At which order in the interaction does each density-matrix bound fail? HSiO⁻, (10e, 8o)

The model geometry is Cs, with these bond lengths in Å: Si–O 1.58; Si–H 1.65. Angle: H–Si–O 107°. H is the Coulomb Hamiltonian of 10 electrons in the 8 active orbitals of a ¹A′ CASSCF/cc-pVTZ solution, with 7 inner orbitals (6 a′, 1 a″) kept full. The orbitals listed are the canonical Hartree–Fock orbitals of this H. This finite model is defined by its integrals in double precision, and its lower bounds say nothing about the continuum.

Orbitals (Cs labels; main atomic weights; outer means beyond the valence shells):
1 (a′): mainly s; O 2s 83%, Si 3p 9%
2 (a′): σ(Si–O); O 2p 70%, Si 3s 22%
3 (a′): in-plane π(Si–O); O 2p 76%, Si 3p 13%
4 (a″): π(Si–O); O 2p 78%, Si 3p 21%
5 (a′): mixed; Si 3s 40%, O 2p 30%
6 (a″): π*(Si–O); Si 3p 55%, O 2p 20%, non-valence 25%
7 (a′): partly outer O p
8 (a′): σ*(Si–O); Si 3p 37%, O 2p 11%, non-valence 35%

The determinant Φ with occupations |22222000⟩ lies at −364.3960 hartree. E is H's lowest singlet eigenvalue, in millihartree (mEh) from there, and −E will be called the correlation energy. Now let F be Φ's Fock operator and H(λ) = F + λ(H − F), with integrals again in double precision. E(λ) is its lowest singlet eigenvalue minus ⟨Φ|H(λ)|Φ⟩. How do the lower bounds on E(λ)/λ² depend on λ?

Energy bounds are rounded outwards (lower ones down, upper ones up). The gaps and percentages that follow come from the printed numbers.

⟨H⟩ is linear in the one- and two-electron density matrices (the moments), so its minimum under conditions that every state obeys is a lower bound, here certified in interval arithmetic. The minimizing moments are called the optimum. With annihilators a, occupations n = a†a and their total N, ⟨B†B⟩ ≥ 0 for any linear combination B of monomials aa (D), a†a† (Q) or a†a (G). For aaa (T1) or a†aa (T2), the three-electron terms cancel in ⟨B†B + BB†⟩ ≥ 0. The moments are spin-invariant, and obey the sum rules ⟨X(N − 10)⟩ = ⟨XS_z⟩ = 0 for X = 1 or a†a.

The orbital energies are −1088, −355, −230, −203, −160, 676, 1046, 1103 mEh. As λ → 0, E/λ² tends to the MP2 energy. In it, moving electrons i,j → a,b gives −c(x² + y² − xy)/Δ, with the repulsion integrals x = (i,a|j,b) and y = (i,b|j,a), the rise Δ in orbital energies, and c = 1, 2 or 4 orderings of the indices. The largest terms are:
3,4 → 6,7: (3,6|4,7) = 12 and (3,7|4,6) = 120, so −4×(12² + 120² − 12×120)/2155 = −24.3
4,4 → 6,6: (4,6|4,6) = 168, so −168²/1758 = −16.1
2,4 → 6,8: (2,6|4,8) = 16 and (2,8|4,6) = 98, so −4×(16² + 98² − 16×98)/2337 = −14.2
2,3 → 7,8: (2,7|3,8) = 13 and (2,8|3,7) = 88, so −4×(13² + 88² − 13×88)/2734 = −9.9
4,5 → 6,8: (4,6|5,8) = −72 and (4,8|5,6) = −1, so −4×(72² + 1² − 72×1)/2142 = −9.5
3,3 → 7,7: (3,7|3,7) = 138, so −138²/2552 = −7.5
3,5 → 7,8: (3,7|5,8) = −63 and (3,8|5,7) = −3, so −4×(63² + 3² − 63×3)/2539 = −6.0
From unrounded integrals, all terms add up to −118.64 (uncertified).

Bounds on E/λ², from above by the numerically exact full-CI state Ψ, with each gap as a share of that correlation energy. Pauli caps each spin orbital at one electron, and – was not solved.
λ | weight of Φ | upper | D+Pauli | DQ | DG | DQG | DQG+T1 | DQG+T1+T2
1/32 | 0.99995 | −118.420 | −95906 (80888%) | −559 (372%) | −127.98 (8.1%) | −119.830 (1.2%) | −119.289 (0.73%) | –
1/16 | 0.99980 | −118.209 | −49249 (41563%) | −563 (376%) | −127.90 (8.2%) | −119.641 (1.2%) | −119.094 (0.75%) | –
1/8 | 0.9992 | −117.8074 | −26005 (21974%) | −573 (386%) | −127.79 (8.5%) | −119.303 (1.3%) | −118.741 (0.79%) | −117.8094 (0.0017%)
1/4 | 0.9969 | −117.0877 | −14502 (12286%) | −593 (406%) | −127.79 (9.1%) | −118.784 (1.4%) | −118.186 (0.94%) | −117.1005 (0.011%)
1/2 | 0.9878 | −116.0246 | −8639 (7346%) | −632 (445%) | −128.69 (11%) | −118.38 (2.0%) | −117.675 (1.4%) | −116.1031 (0.068%)
1 | 0.950 | −115.805 | −5336 (4508%) | −700 (504%) | −134.75 (16%) | −120.42 (4.0%) | −119.29 (3.0%) | −116.246 (0.38%)
2 | 0.621 | −135.09 | −3252 (2307%) | −847 (527%) | −191.3 (42%) | −147.01 (8.8%) | −143.75 (6.4%) | −137.89 (2.1%)
−1/2 | 0.9864 | −122.8855 | −13283 (10709%) | −486 (295%) | −132.22 (7.6%) | −125.12 (1.8%) | −124.622 (1.4%) | −122.9749 (0.073%)
−1 | 0.941 | −128.189 | −7694 (5902%) | −435 (239%) | −141.21 (10%) | −134.03 (4.6%) | −133.46 (4.1%) | −128.800 (0.48%)
seconds at λ = 1 | – | – | 0.1 | 0.1 | 0.2 | 0.2 | 0.5 | 4.4

If a gap in E goes as λᵖ, then doubling λ multiplies the gap in E/λ² by 2ᵖ⁻².
conditions | λ | p
D+Pauli | 1/32 to 1/16 | 2 + log₂(49130.791/95787.58) = 1.0
DQ | 1/32 to 1/16 | 2 + log₂(444.791/440.58) = 2.0
DG | 1/32 to 1/16 | 2 + log₂(9.691/9.56) = 2.0
DQG | 1/32 to 1/16 | 2 + log₂(1.432/1.410) = 2.0
DQG+T1 | 1/32 to 1/16 | 2 + log₂(0.885/0.869) = 2.0
DQG+T1+T2 | 1/8 to 1/4 | 2 + log₂(0.0128/0.0020) = 4.7
To judge by these couplings: D+Pauli fails already at first order; DQ, DG, DQG and DQG+T1 get the second-order (MP2) term wrong; DQG+T1+T2 has an error that falls much faster than λ².

An eigenvalue is the least value of a condition's mean square over B with coefficients of norm 1. These are uncertified, like the moments below (– if above −10⁻⁵).
λ | 1/8 | 1/4 | 1/2 | 1 | 2 | −1/2 | −1
G at the DQ optimum | −0.029 | −0.12 | −0.40 | −1.1 | −1.9 | −0.26 | −0.60
T1 at the DQG optimum | −0.00001 | −0.00006 | −0.00031 | −0.0016 | −0.024 | −0.00014 | −0.00055
T2 at the DQG optimum | −0.00002 | −0.00010 | −0.00048 | −0.0026 | −0.036 | −0.00027 | −0.0024

At λ = 1/4, the DQ optimum violates G, for example on orbitals 3 [in-plane π(Si–O)], 4 [π(Si–O)], 6 [π*(Si–O)] and 7 [partly outer O p]. Take B₁ = a†₆↑a₄↑, B₂ = a†₄↓a₆↓ and B₃ = a†₃↑a₇↑.
rounded mean of | Ψ | DQ
B₁†B₁ = n₄↑(1−n₆↑) = n₄↑ − n₄↑n₆↑ | 0.9986 | 0.9945
B₂†B₂ = (1−n₄↓)n₆↓ = n₆↓ − n₄↓n₆↓ | 0.0013 | 0.0054
B₃†B₃ = (1−n₃↑)n₇↑ = n₇↑ − n₃↑n₇↑ | 0.0007 | 0.0046
B₁†B₂ = a†₄↑a₆↑a†₄↓a₆↓ = a†₄↑a†₄↓a₆↓a₆↑ | −0.0243 | −0.0759
B₁†B₃ = a†₄↑a₆↑a†₃↑a₇↑ = −a†₃↑a†₄↑a₇↑a₆↑ | −0.0119 | −0.0678
B₂†B₃ = a†₆↓a₄↓a†₃↑a₇↑ = −a†₃↑a†₆↓a₇↑a₄↓ | 0.0007 | 0.0000
For B = B₁ + 5B₂ + 5B₃, the last column gives ⟨B†B⟩ = 0.9945 + 25×0.0054 + 25×0.0046 − 10×0.0759 − 10×0.0678 + 50×0.0000 = −0.1925, against 0.7216 in Ψ.

At λ = 1/4, the DQG optimum violates T1, for example on orbitals 4 [π(Si–O)], 6 [π*(Si–O)], 7 [partly outer O p] and 8 [σ*(Si–O)]. Take B₁ = a₇↑a₆↑a₄↑ and B₂ = a₈↑a₆↑a₄↑ (braces are anticommutators).
rounded mean of | Ψ | DQG
{B₁†, B₁} = n₄↑n₆↑n₇↑ + (1−n₄↑)(1−n₆↑)(1−n₇↑) = 1 − n₄↑ − n₆↑ − n₇↑ + n₄↑n₆↑ + n₄↑n₇↑ + n₆↑n₇↑ | 0.000014 | 0.000022
{B₂†, B₂} = n₄↑n₆↑n₈↑ + (1−n₄↑)(1−n₆↑)(1−n₈↑) | 0.000008 | −0.000002
{B₁†, B₂} = [n₄↑n₆↑ − (1−n₄↑)(1−n₆↑)]a†₇↑a₈↑ = −(1 − n₄↑ − n₆↑)a†₇↑a₈↑ | −0.000004 | −0.000016
The last column's −0.000002 for B₂ is already impossible, and the cross term makes it worse. For B = B₁ + B₂, ⟨B†B + BB†⟩ = 0.000022 − 0.000002 − 2×0.000016 = −0.000012, against 0.000014 in Ψ.

At λ = 1/4, the DQG optimum violates T2, for example on orbitals 1 [mainly s], 2 [σ(Si–O)], 5 [mixed], 7 [partly outer O p] and 8 [σ*(Si–O)]. Take B₁ = a†₇↑a₈↑a₁↑, B₂ = a†₇↑a₈↑a₅↑ and B₃ = a†₇↑a₈↑a₂↑.
rounded mean of | Ψ | DQG
{B₁†, B₁} = n₁↑(1−n₇↑)n₈↑ + (1−n₁↑)n₇↑(1−n₈↑) = n₇↑ − n₁↑n₇↑ + n₁↑n₈↑ − n₇↑n₈↑ | 0.000662 | 0.000601
{B₂†, B₂} = n₅↑(1−n₇↑)n₈↑ + (1−n₅↑)n₇↑(1−n₈↑) | 0.000577 | 0.000493
{B₃†, B₃} = n₂↑(1−n₇↑)n₈↑ + (1−n₂↑)n₇↑(1−n₈↑) | 0.000389 | 0.000325
{B₁†, B₂} = [(1−n₇↑)n₈↑ − n₇↑(1−n₈↑)]a†₁↑a₅↑ = −(n₇↑ − n₈↑)a†₁↑a₅↑ | −0.000166 | −0.000170
{B₁†, B₃} = [(1−n₇↑)n₈↑ − n₇↑(1−n₈↑)]a†₁↑a₂↑ = −(n₇↑ − n₈↑)a†₁↑a₂↑ | 0.000162 | 0.000161
{B₂†, B₃} = [(1−n₇↑)n₈↑ − n₇↑(1−n₈↑)]a†₅↑a₂↑ = −(n₇↑ − n₈↑)a†₅↑a₂↑ | 0.000335 | 0.000337
For B = B₁ + 2B₂ − 2B₃, the last column gives ⟨B†B + BB†⟩ = 0.000601 + 4×0.000493 + 4×0.000325 − 4×0.000170 − 4×0.000161 − 8×0.000337 = −0.000147, against 0.000534 in Ψ.

At λ = 2, the DQ optimum violates G, for example on orbitals 2 [σ(Si–O)], 4 [π(Si–O)], 6 [π*(Si–O)] and 8 [σ*(Si–O)]. Take B₁ = a†₆↓a₈↓ and B₂ = a†₄↑a₂↑.
rounded mean of | Ψ | DQ
B₁†B₁ = (1−n₆↓)n₈↓ = n₈↓ − n₆↓n₈↓ | 0.079 | −0.029
B₂†B₂ = n₂↑(1−n₄↑) = n₂↑ − n₂↑n₄↑ | 0.205 | −0.097
B₁†B₂ = a†₈↓a₆↓a†₄↑a₂↑ = a†₄↑a†₈↓a₆↓a₂↑ | −0.057 | −0.629
The last column's −0.097 for B₂ is already impossible, and the cross term makes it worse. For B = B₁ + B₂, ⟨B†B⟩ = −0.029 − 0.097 − 2×0.629 = −1.384, against 0.170 in Ψ.

At λ = −1, the DG optimum violates Q, for example on orbitals 4 [π(Si–O)] and 6 [π*(Si–O)]. Take B₁ = a†₆↑a†₆↓ and B₂ = a†₄↑a†₄↓.
rounded mean of | Ψ | DG
B₁†B₁ = (1−n₆↑)(1−n₆↓) = 1 − n₆↑ − n₆↓ + n₆↑n₆↓ | 0.9593 | 0.9565
B₂†B₂ = (1−n₄↑)(1−n₄↓) = 1 − n₄↑ − n₄↓ + n₄↑n₄↓ | 0.0090 | 0.0094
B₁†B₂ = a₆↓a₆↑a†₄↑a†₄↓ = a†₄↑a†₄↓a₆↓a₆↑ | 0.0915 | 0.1007
In the last column the cross term's size exceeds the Cauchy–Schwarz limit √(0.9565×0.0094) = 0.0948. For B = B₁ − 8B₂, ⟨B†B⟩ = 0.9565 + 64×0.0094 − 16×0.1007 = −0.0531, against 0.0713 in Ψ.

The DQ gap is 31 times the DG gap with repulsion (λ = 1), and 24 times it with attraction (λ = −1).